Heat-bath dynamics of the paths of a 4-state Markov chain

A doubly infinite sequence of the letters a, b, c, d is a stationary Markov chain, whose transition matrix is [[3,1,0,1], [2,1,1,1], [2,1,0,2], [1,1,3,0]]/5. At rate 1 each site is redrawn given all the others. Bound the generator's gap Δ in equilibrium.

All bounds are rounded outwards (lower ones down, upper ones up). The percentage width comes from the printed bounds, as does the percentage after “at least”, which is rounded down.

Minus the generator is H = Σhᵢ, with projectors hᵢ = 1 − (conditional average over site i). In each context, with a dot for that site, the odds of a:b:c:d are
9:2:0:1 in a·a
3:1:0:1 in a·b c·a
0:1:0:3 in a·c b·c
3:1:0:0 in a·d
6:2:2:1 in b·a
2:1:1:1 in b·b
2:1:2:0 in b·d
2:1:0:2 in c·b
0:1:0:6 in c·c
2:1:0:0 in c·d
3:2:6:0 in d·a
1:1:3:0 in d·b
1:1:6:0 in d·d
Elsewhere its value is forced.
The moves connect all fillings of 2 or more sites, so only constants are invariant.

Path coupling gives Δ ≥ κ if a one-site difference between two copies always heals faster, by κ, than it spreads. The same update rule extends to forbidden configurations, so the copies may pass through those. The difference heals at rate 1, and spreads at the total variation by which it shifts a neighbour's law. When the site beyond is a, b, c, d, that is:
difference | left | right | worst total
a/b | 3/20, 8/55, 1/5, 4/55 | 9/44, 1/5, 0, 2/5 | 3/5
a/c | 3/4, 8/11, 23/35, 9/11 | 3/20, 1/5, 3/28, 1/12 | 56/55
a/d | 1/12, 13/55, 1/5, 9/44 | 37/66, 3/5, 3/4, 3/4 | 217/220
b/c | 3/5, 3/5, 16/35, 4/5 | 2/11, 1/5, 3/28, 2/5 | 6/5
b/d | 1/5, 1/5, 2/5, 3/20 | 4/11, 2/5, 3/4, 7/20 | 23/20
c/d | 3/4, 4/5, 6/7, 7/8 | 6/11, 3/5, 6/7, 3/4 | 97/56
So κ = 1 − 97/56 = −41/56, which fails.

On 2 free sites (in parentheses) between fixed ones, the slowest blocks of H are
a(aa,ab,ba,bb,bc,da,db,dc)d: [[60,−30,−20,0,0,−10,0,0], [−90,138,0,−24,0,0,−24,0], [−90,0,172,−24,−48,−10,0,0], [0,−72,−48,192,−48,0,−24,0], [0,0,−48,−24,162,0,0,−90], [−90,0,−20,0,0,215,−15,−90], [0,−72,0,−24,0,−15,201,−90], [0,0,0,0,−30,−15,−15,60]]/120, eigenvalues 0, 0.281, 0.983, 1.02, 1.72, …
b(10 fillings, from aa)d: characteristic polynomial x(x − 1)(x − 2)⁴(13200x⁴ − 52800x³ + 72487x² − 39374x + 6516), eigenvalues 0, 0.290, 0.934, 1, 1.07, …
c(aa,ab,ba,bb,bc,da,db,dc)d: [[182,−70,−56,0,0,−56,0,0], [−210,378,0,−56,0,0,−112,0], [−168,0,392,−56,−112,−56,0,0], [0,−112,−112,448,−112,0,−112,0], [0,0,−112,−56,408,0,0,−240], [−168,0,−56,0,0,469,−35,−210], [0,−112,0,−56,0,−35,413,−210], [0,0,0,0,−40,−35,−35,110]]/280, characteristic polynomial x(x − 2)³(7000x⁴ − 28000x³ + 38885x² − 21770x + 3886), eigenvalues 0, 0.333, 0.982, 1.02, 1.67, …

A short certificate, checked exactly, is M = 0.45{h₁,h₂} + 0.55{h₂,h₃} + {h₁,h₃} + ΣᵢΣ_P aᵢ(P) Pᵢ ≥ 0, where h = ΣP, with one projector P for each context:
context | a₁, a₂, a₃ | 1 − Σa
a·a | 0.3, 0.55, 0.07 | 0.08
a·b | 0.3, 0.5, 0.12 | 0.08
a·c | 0.1, 0.55, 0.27 | 0.08
a·d | 0, 0.4, 0.52 | 0.08
b·a | 0.28, 0.35, 0.29 | 0.08
b·b | 0.3, 0.3, 0.32 | 0.08
b·c | 0.4, 0.43, 0.09 | 0.08
b·d | −0.05, 0.6, 0.37 | 0.08
c·a | 0.3, 0.6, 0.02 | 0.08
c·b | 0.25, 0.57, 0.1 | 0.08
c·c | 0.26, 0.75, −0.09 | 0.08
c·d | −0.1, 1.3, −0.28 | 0.08
d·a | 0.13, 0.45, 0.34 | 0.08
d·b | 0.17, 0.36, 0.39 | 0.08
d·d | 0, 0.54, 0.38 | 0.08
The anticommutators have total weight 1 at each distance up to 2, as in H², and farther terms commute and have products ≥ 0. So the translates of M add up to at most H² − 0.08H, and Δ ≥ 0.08.

The transfer matrix on a, b, c, d is [[3,1,0,1], [2,1,1,1], [2,1,0,2], [1,1,3,0]]/5. From x(x − 1)(25x² + 5x − 3) = 0 its top eigenvalue is 1, with left vector (61, 27, 21, 26) and right (1, 1, 1, 1). So P(aa) = 61/225, P(ab) = 61/675, P(ad) = 61/675, P(ba) = 2/25, P(bb) = 1/25, P(bc) = 1/25, P(bd) = 1/25, P(ca) = 14/225, P(cb) = 7/225, P(cd) = 14/225, P(da) = 26/675, P(db) = 26/675, P(dc) = 26/225.

Upper bounds. A test function Σₓe^(ikx)uₓ gives Δ ≤ f/S, its Dirichlet form over its variance, per site. Below, [w] is 1 where the string w occurs and 0 elsewhere. For u = [c] − [d] at k = π, f sums probability × rate × |change|² over one direction of each move that contributes: (c→b)a 14/225 × 2/11 × 1; (c→b)b 7/225 × 1/5 × 1; (d→b)b 26/675 × 1/5 × 1; a(d→a)a 61/3375 × 3/4 × 1; a(d→a)b 61/3375 × 3/5 × 1; a(d→b)a 61/3375 × 1/6 × 1; a(d→b)c 61/1125 × 1/4 × 1; b(c→a)a 2/125 × 6/11 × 1; b(c→a)b 1/125 × 2/5 × 1; b(c→a)d 2/125 × 2/5 × 1; b(c→b)d 2/125 × 1/5 × 1; b(d→a)a 1/125 × 6/11 × 1; b(d→a)b 1/125 × 2/5 × 1; b(d→b)a 1/125 × 2/11 × 1; b(d→b)c 3/125 × 1/4 × 1; b(d→c)a 1/125 × 2/11 × 4; b(d→c)b 1/125 × 1/5 × 4; c(d→a)a 14/1125 × 3/5 × 1; c(d→a)b 14/1125 × 2/5 × 1; c(d→b)a 14/1125 × 1/5 × 1; c(d→b)c 14/375 × 1/7 × 1; d(c→a)a 52/1125 × 3/11 × 1; d(c→a)b 26/1125 × 1/5 × 1; d(c→a)d 52/1125 × 1/8 × 1; d(c→b)d 52/1125 × 1/8 × 1. S is the Fourier sum of the covariances at all distances, and both come from unrounded values. The best few distinct bounds from each length of string, with k the best multiple of π/2 or π/3 for each u:
u | mean | covariance at distance 0, 1, … | k | S | f | Δ ≤
[c] | 7/45 | 266/2025, −49/2025, 196/10125 | π | 938/3825 | 0.0709 | 0.290
[d] | 26/135 | 0.156, −676/18225, 0.0245 | π | 0.315 | 0.0870 | 0.277
[a] − [c] | 8/27 | 1894/3645, 0.121, 139/3645 | 0 | 0.859 | 0.327 | 0.381
[c] − [d] | −1/27 | 1264/3645, −653/3645, 0.0774 | π | 254/255 | 0.164 | 0.165
[cd] | 14/225 | 0.0584, −196/50625, 112/10125 | π | 0.1006 | 247/5625 | 0.437
[dc] | 26/225 | 0.102, −676/50625, 728/50625 | π | 0.1775 | 0.06670 | 0.376
Optimizing u on 2, 3, 4, 5 sites (9, 30, 99, 327 parameters, 0.6 s) gives Δ ≤ 0.1626, 0.16064, 0.16048, 0.16047 at k = π.

Lower bounds. Let εₘ be the least nonzero level of m consecutive terms with the worst fixed boundary. Terms more than 1 apart commute, so their products are ≥ 0, and ‖h‖ ≤ 1. Squaring the block and adding its translates, as Knabe did, then gives Δ ≥ (mεₘ − 1)/(m − 1), which no length below makes positive. Gosset and Mozgunov's weights j(m + 1 − j) on the terms give (25/21)(ε₄ − 1/5) at m = 4. More flexibly, a semidefinite program makes Σᵢⱼhᵢhⱼ/(m − |i − j|) − γΣhᵢ/m + Y⊗1 − 1⊗Y ≥ 0 on the block, where Y acts on the excited states of m − 1 terms, within each class of strings that they connect. Over all translates Y cancels and only distant products are missing, so H² ≥ γH and Δ ≥ γ.
m | largest matrix | εₘ ≥ | that boundary | Gosset–Mozgunov | unknowns in Y | γ | seconds
2 | 13 | 0.2811 | a…d | none | 41 | 0.0923 | 0.1
3 | 43 | 0.2469 | c…d | none | 604 | 0.1551 | 0.4
4 | 142 | 0.2193 | b…d | 0.0229 | 7122 | 0.15976 | 62

What mattered at m = 3. Each version of that inequality is limited by a worst block state (uncertified), whose products at distance 0, 1, … add up to about the best γ, in units of its energy. With Y = 0 it has 15, 50, 35% of its energy on successive terms, whereas Y forces equal shares.
version | % of its energy in the leading contexts | products by distance | γ
Y = 0 | b·d: 19, d·d: 16, a·a: 9, d·a: 7, the rest: 49 | 1.000, −1.131, 0.006 | none
no products beyond distance 1 | b·a: 15, d·a: 13, b·b: 11, a·a: 9, the rest: 52 | 1.000, −0.869 | 0.131
full | b·a: 14, d·a: 14, b·b: 10, a·a: 10, the rest: 52 | 1.000, −0.851, 0.006 | 0.1551

So 0.15976 ≤ Δ ≤ 0.16047, a width of 0.44% of the upper bound. The level ε₄ exceeds Δ by at least 36%.